A bound from hypervirial identities for a linear-plus-quadratic potential on the half-line

(a) A particle on the half-line x > 0, with ψ(0) = 0, has H = −d²/dx² + V with V = x²/2 + x/4 (ħ²/2m = 1). E₀ is its lowest energy. Bound E₀ from below using only the relations between the moments of an eigenstate.
(b) As in (a), with V = x²/2 + x.
(c) As in (a), with V = x²/2 + 4x.

Bounds are rounded outwards (lower ones down, upper ones up). Gaps and percentages come from the rounded numbers as printed.

(a) Writing ψ = xf(x) makes f a radial function in 3 dimensions, with ∇²f = f″ + 2f′/x and weight x².

In an eigenstate the commutator of H with xⁿ⁺¹ d/dx averages to zero. Eliminating f′² by the equation of motion leaves E⟨xⁿ⟩ = ⟨xⁿV + xⁿ⁺¹V′/(2n + 2)⟩ − (n(n − 1)/4)⟨xⁿ⁻²⟩. A combination of these reads E⟨w⟩ = ⟨wU⟩, and if its weight w(x) is positive then E ≥ inf U.

Here
  n = 1: E⟨x⟩ = ⟨3x³/4 + 5x²/16⟩
  n = 2: E⟨x²⟩ = ⟨2x⁴/3 + 7x³/24 − 1/2⟩
  n = 3: E⟨x³⟩ = ⟨5x⁵/8 + 9x⁴/32 − 3x/2⟩
The weight w = x³ − 7x²/2 + 13x/4 = x(x − 7/4)² + 3x/16 gives wU = 5x⁵/8 − 197x⁴/96 + 17x³/12 + 65x²/64 − 3x/2 + 7/4, and
  x(4x² − 14x + 13)(U − 17/12) = 5x⁵/2 − 197x⁴/24 + 1147x²/48 − 293x/12 + 7 = (x − 2/3)²[(5/2)x(x − 2)² + (41/8)(x − 7/4)² + x/4 + 7/128] + 11x³/144 + x²/16 ≥ 0
so E₀ ≥ 17/12 > 1.416.

Upper bound. The mean energy of any trial state is at least E₀. The state f = e^(−a²x²/2) has ⟨xⁿ⁺²⟩/⟨xⁿ⟩ = (n + 3)/(2a²) and ⟨x⟩ = 2/(√π·a), and kinetic energy 3a²/2. So ⟨H⟩ = 3a²/2 + 3/(4a²) + 1/(2√π·a), which has a minimum near a = 0.873, and a = 5/6 gives E₀ ≤ 25/24 + 27/25 + 3/(5√π) < 2.461.

So 1.416 ≤ E₀ ≤ 2.461, a gap of 43% of the zero-point energy. Numerically (uncertified) E₀ ≈ 2.4502. On the same scale the lower bound misses it by 42%, and the upper by 0.44%.

(b) Here
  n = 1: E⟨x⟩ = ⟨3x³/4 + 5x²/4⟩
  n = 2: E⟨x²⟩ = ⟨2x⁴/3 + 7x³/6 − 1/2⟩
  n = 3: E⟨x³⟩ = ⟨5x⁵/8 + 9x⁴/8 − 3x/2⟩
The weight w = x³ − 3x² + 5x/2 = x(x − 3/2)² + x/4 gives wU = 5x⁵/8 − 7x⁴/8 − 13x³/8 + 25x²/8 − 3x/2 + 3/2, and
  x(2x² − 6x + 5)(U − 2) = 5x⁵/4 − 7x⁴/4 − 29x³/4 + 73x²/4 − 13x + 3 = (x − 8/5)²[(5/4)x(x − 1/2)² + (13467/4096)(x − 40/67)² + 239x²/2048] + 391x⁴/4096 + 37x³/640 ≥ 0
so E₀ ≥ 2.

Upper bound. The state f = e^(−a²x²/2) has ⟨xⁿ⁺²⟩/⟨xⁿ⟩ = (n + 3)/(2a²) and ⟨x⟩ = 2/(√π·a), and kinetic energy 3a²/2. So ⟨H⟩ = 3a²/2 + 3/(4a²) + 2/(√π·a), which has a minimum near a = 0.964, and a = 1 gives E₀ ≤ 3/2 + 3/4 + 2/√π = 9/4 + 2/√π < 3.379.

So 2.000 ≤ E₀ ≤ 3.379, a gap of 41% of the zero-point energy. Numerically (uncertified) E₀ ≈ 3.3696. On the same scale the lower bound misses it by 41%, and the upper by 0.28%.

(c) Here
  n = 1: E⟨x⟩ = ⟨3x³/4 + 5x²⟩
  n = 2: E⟨x²⟩ = ⟨2x⁴/3 + 14x³/3 − 1/2⟩
  n = 3: E⟨x³⟩ = ⟨5x⁵/8 + 9x⁴/2 − 3x/2⟩
The weight w = x³ − 7x²/3 + 3x/2 = x(x − 7/6)² + 5x/36 gives wU = 5x⁵/8 + 53x⁴/18 − 703x³/72 + 15x²/2 − 3x/2 + 7/6, and
  x(6x² − 14x + 9)(U − 4) = 15x⁵/4 + 53x⁴/3 − 991x³/12 + 101x² − 45x + 7 = (x − 2/5)²[(x − 6/5)²(15x/4 + 557/48) + (289/16)(x − 104/85)²] + 187x²/300 + 83x/125 ≥ 0
so E₀ ≥ 4.

Upper bound. The state f = e^(−a²x²/2) has ⟨xⁿ⁺²⟩/⟨xⁿ⟩ = (n + 3)/(2a²) and ⟨x⟩ = 2/(√π·a), and kinetic energy 3a²/2. So ⟨H⟩ = 3a²/2 + 3/(4a²) + 8/(√π·a), which has a minimum near a = 1.24, and a = 5/4 gives E₀ ≤ 75/32 + 12/25 + 32/(5√π) < 6.435.

So 4.000 ≤ E₀ ≤ 6.435, a gap of 38% of the zero-point energy. Numerically (uncertified) E₀ ≈ 6.4223. On the same scale the lower bound misses it by 38%, and the upper by 0.20%.